Ising model on the hcp lattice, with J₁, J₁′, J₂ and Y

The infinite hcp lattice consists of the integer points (x, y, z) with x − y ≡ 0 mod 3 for even z and x − y ≡ 1 mod 3 for odd z, with metric R² = x² + xy + y² + 2z². Each site has a spin σ = ±1, and H = Σ J σᵢσⱼ + Σ Y σᵢσⱼσₖσₗ, counting each pair once, with couplings labelled by symmetry class. Y acts on every image of the tetrahedron (0,0,0), (1,1,0), (−1,2,0), (1,0,1) (6 per site).

class | R² | example | pairs per site
1 | 3 | (0,0,0) to (1,1,0), Δz = 0 | 3
1′ | 3 | (0,0,0) to (1,0,1), Δz = ±1 | 3
2 | 6 | (0,0,0) to (0,2,1) | 3

Bound the ground-state energy per site, E₀, for (J₁, J₁′, J₂, Y) = (3, 1, −1, 1), (3, 1, 2, −1), (3, 1, −1, −1), (3, 1, 1, 1) and (−3, 2, 1, −1).

With spatial averages C = ⟨σᵢσⱼ⟩ and U = ⟨σᵢσⱼσₖσₗ⟩, the energy per site is E = 3J₁C₁ + 3J₁′C₁′ + 3J₂C₂ + 6YU. An inequality that holds in every state of a small cluster can be averaged over all the cluster's symmetry images. That makes it a linear constraint on these moments in any configuration, periodic or not. Below, a, b, c, … are the values on a cluster's sites, in order, and brackets give the classes of their pairs. Each step adds a constraint that the last optimum violates, and minimizes E again. The steps were picked from a wider search, with the final certificate known.

For (3, 1, −1, 1), E = 9C₁ + 3C₁′ − 3C₂ + 6U. Term by term, E ≥ −21 at the moments (C₁, C₁′, C₂, U) = (−1, −1, 1, −1).
On the equilateral triangle a (0,0,0), b (1,1,0), c (−1,2,0) [all pairs in class 1], ⟨(a+b+c)²⟩ = 3 + 6C₁ ≥ 1, as the sum is odd, so L₁ = 1 + 3C₁ ≥ 0. It was −2 at the last optimum; now linear programming gives E ≥ −15 at (−1/3, −1, 1, −1).
On the equilateral triangle a (0,0,0), b (1,1,0), c (1,0,1) [ab in class 1; ac, bc in 1′], (a+b+c)² ≥ 1 gives L₂ = 1 + C₁ + 2C₁′ ≥ 0. It was −4/3; now E ≥ −13 at (−1/3, −1/3, 1, −1).
On the tetrahedron a (0,0,0), b (1,1,0), c (−1,2,0), d (1,0,1), add these lines, whose means follow the arrows:
  −ab → −C₁
  −cd → −C₂
  abcd → U
Over 2⁴ states the least sum is −1, so L₃ = 1 − C₁ − C₂ + U ≥ 0. It was −2/3; now E ≥ −11 at (−1/3, −1/3, 1/3, −1).
On the tetrahedron a (0,0,0), b (1,1,0), c (−1,2,0), d (1,0,1) [ab, ac, bc in 1; ad, bd in 1′; cd in 2; abcd in U], ⟨(1−a)(1−b)(1−c)(1−d) + (1+a)(1+b)(1+c)(1+d)⟩ = 2 + 6C₁ + 4C₁′ + 2C₂ + 2U, so L₄ = 1 + 3C₁ + 2C₁′ + C₂ + U ≥ 0. It was −4/3; now E ≥ −9 at (−1/3, −1/3, 1, −1/3).
The certificate is E + 9 = 3L₁ + (9/2)L₃ + (3/2)L₄, in which no term is negative. From above, a search of periodic cells suggests σ = −1 only where x + y ≡ 0 mod 2 (4-site cell, B19 order). Per cell 8 of 12, 8 of 12 and 0 of 12 pairs are antiparallel, which matches the optimum, so E₀ = −9.
Relative to the ordering energy (a uniformly random configuration’s energy minus this one’s), 9, the gap went 133%, 67%, 44%, 22%, 0, and dropping one constraint reopens it to 67% (L₁), 33% (L₃) or 22% (L₄). For general couplings the multipliers are (2J₁ − J₁′ − 3J₂ − 2Y)/2 on L₁, (3J₁′ − 3J₂ − 6Y)/2 on L₂, (6Y − 3J₂)/2 on L₃ and (3J₂ + 6Y)/2 on L₄. Varying Y alone, the proof holds for 1/2 ≤ Y ≤ 1.

For (3, 1, 2, −1), E = 9C₁ + 3C₁′ + 6C₂ − 6U. With L₁ to L₄, E ≥ −15 at (−1/3, 0, −1, 1).
On (0,0,0), (1,1,0), (0,2,1) [ab in 1; bc in 1′; ac in 2], (a+b+c)² ≥ 1 gives L₅ = 1 + C₁ + C₁′ + C₂ ≥ 0. It was −1/3; now E ≥ −14 at (−1/3, 1/3, −1, 1).
On the sites of L₃, add:
  −ab → −C₁
  cd → C₂
  −abcd → −U
Over 2⁴ states the least sum is −1, so L₆ = 1 − C₁ + C₂ − U ≥ 0. It was −2/3; now E ≥ −12 at (−1/3, −1/3, −1/3, 1).
On a (0,0,0), b (1,1,0), c (−1,2,0), d (1,0,1), e (0,2,1) [ab, ac, bc, de in 1; ad, bd, be, ce in 1′; ae, cd in 2], ⟨(a+b+c+d+e)²⟩ = 5 + 8C₁ + 8C₁′ + 4C₂ ≥ 1, so L₇ = 1 + 2C₁ + 2C₁′ + C₂ ≥ 0. It was −2/3; now E ≥ −11 at (−1/3, 0, −1/3, 1).
On the sites of L₄, ⟨(1−a)(1−b)(1−c)(1+d) + (1+a)(1+b)(1+c)(1−d)⟩ = 2 + 6C₁ − 4C₁′ − 2C₂ − 2U, so L₈ = 1 + 3C₁ − 2C₁′ − C₂ − U ≥ 0. It was −2/3; now E ≥ −10 at (−1/3, 1/3, −1, 1/3).
The certificate is E + 10 = L₁ + (9/2)L₆ + 3L₇ + (3/2)L₈. Take σ = −1 only where x + y + z ≡ 0 mod 2 (4-site cell). Per cell 8 of 12, 4 of 12 and 12 of 12 pairs are antiparallel, which matches the optimum, so E₀ = −10.
Relative to the ordering energy, 10, the gap went 50%, 40%, 20%, 10%, 0, and dropping one constraint reopens it to 32% (L₆), 20% (L₇) or 10% (L₈). Dropping just L₁ costs nothing. The simpler choice of σ = −1 only where z ≡ 1 mod 2 (2-site cell) has moments (1, −1, −1, −1), so the certificate's nonzero terms are L₁ = 4 and L₈ = 8, and it lies 4 + (3/2)·8 = 16 above the lower bound.

For (3, 1, −1, −1), E = 9C₁ + 3C₁′ − 3C₂ − 6U. With L₁ to L₈, E ≥ −21/2 at (0, −1/2, 1, 1).
On the sites of L₄, ⟨(1−a)(1−b)(1+c)(1−d) + (1+a)(1+b)(1−c)(1+d)⟩ = 2 − 2C₁ + 4C₁′ − 2C₂ − 2U, so L₉ = 1 − C₁ + 2C₁′ − C₂ − U ≥ 0. It was −2; now E ≥ −39/5 at (−1/5, −1/5, −1/5, 1).
On a (0,0,0), b (1,1,0), c (−1,2,0), d (1,0,1), e (0,2,1), add:
  de → C₁
  −(abcd + abce) → −2U
Over 2⁵ states the least sum is −1, so L₁₀ = 1 + C₁ − 2U ≥ 0. It was −6/5; now E ≥ −7 at (−1/3, −1/3, 1/3, 1/3).
The certificate is E + 7 = (5/2)L₁ + (3/4)L₈ + (9/4)L₉ + (3/2)L₁₀. Take σ = −1 only where y + 2z ≡ 0, 1 mod 4 (8-site cell). Per cell 16 of 24, 16 of 24 and 8 of 24 pairs are antiparallel, which matches the optimum, so E₀ = −7.
Relative to the ordering energy, 7, the gap went 50%, 11%, 0, and dropping one constraint reopens it to 14% (L₈), 16% (L₉) or 11% (L₁₀). Dropping just L₁ costs nothing. As C₁′ = −1/3 + (1/3)L₁ − (1/4)L₈ + (1/4)L₉, any configuration within ε of E₀ has −1/3 − (1/3)ε ≤ C₁′ ≤ −1/3 + (2/15)ε.

For (3, 1, 1, 1), E = 9C₁ + 3C₁′ + 3C₂ + 6U. With L₁ to L₁₀, E ≥ −9 at (−1/3, 1, −1, −1).
On the sites of L₂, (a+b−c)² ≥ 1 gives L₁₁ = 1 + C₁ − 2C₁′ ≥ 0. It was −4/3; now E ≥ −15/2 at (0, 1/2, −1, −1).
On the sites of L₄, ⟨(1−a)(1−b)(1+c)(1+d) + (1+a)(1+b)(1−c)(1−d)⟩ = 2 − 2C₁ − 4C₁′ + 2C₂ + 2U, so L₁₂ = 1 − C₁ − 2C₁′ + C₂ + U ≥ 0. It was −2; now E ≥ −7 at (−1/3, 1/3, 1/3, −1).
On the sites of L₇, ⟨(a+b+c−d−e)²⟩ = 5 + 8C₁ − 8C₁′ − 4C₂ ≥ 1, so L₁₃ = 1 + 2C₁ − 2C₁′ − C₂ ≥ 0. It was −2/3; now E ≥ −33/5 at (−1/5, 1/5, 1/5, −1).
On the sites of L₁₀, add:
  de → C₁
  abcd + abce → 2U
Over 2⁵ states the least sum is −1, so L₁₄ = 1 + C₁ + 2U ≥ 0. It was −6/5; now E ≥ −5 at (−1/3, 1/3, −1/3, −1/3).
The certificate is E + 5 = (5/2)L₄ + (1/2)L₁₁ + (1/2)L₁₂ + (3/2)L₁₄. Take σ = −1 only where y ≡ 0, 1 mod 4 (8-site cell). Per cell 16 of 24, 8 of 24 and 16 of 24 pairs are antiparallel, which matches the optimum, so E₀ = −5.
Relative to the ordering energy, 5, the gap went 80%, 50%, 40%, 32%, 0, and dropping one constraint reopens it to 30% (L₄), 11% (L₁₂) or 32% (L₁₄). Dropping just L₁₁ costs nothing. For general couplings the multipliers are (2J₁ + J₁′ + 5J₂ − 2Y)/4 on L₄, (2J₁ − 2J₁′ − J₂ − 2Y)/2 on L₁₁, (7J₂ + 2Y − 2J₁ − J₁′)/4 on L₁₂ and (6Y − 3J₂)/2 on L₁₄. Varying J₁′ alone, the proof holds for −9 ≤ J₁′ ≤ 3/2. Above 3/2 the structure is beaten by σ = −1 only where z ≡ 1 mod 2 (2-site cell), with moments (1, −1, −1, −1).

For (−3, 2, 1, −1), E = −9C₁ + 6C₁′ + 3C₂ − 6U. With L₁ to L₁₄, E ≥ −12 at (1, −1, −1, −1).
The certificate is E + 12 = (9/2)L₆ + (3/2)L₉ + 3(1 − C₁) + 3(1 + C₁′). Take σ = −1 only where z ≡ 1 mod 2 (2-site cell). Per cell 0 of 6, 6 of 6 and 6 of 6 pairs are antiparallel, which matches the optimum, so E₀ = −12.
Relative to the ordering energy, 12, dropping one constraint reopens the gap to 50% (L₆) or 50% (L₉). As U = −1 − (1/2)L₆ − (1/2)L₉ + (1 − C₁) + (1 + C₁′), and U ≥ −1 always, any configuration within ε of E₀ has −1 ≤ U ≤ −1 + (1/3)ε.

The searches whose results were kept took 0.9 s.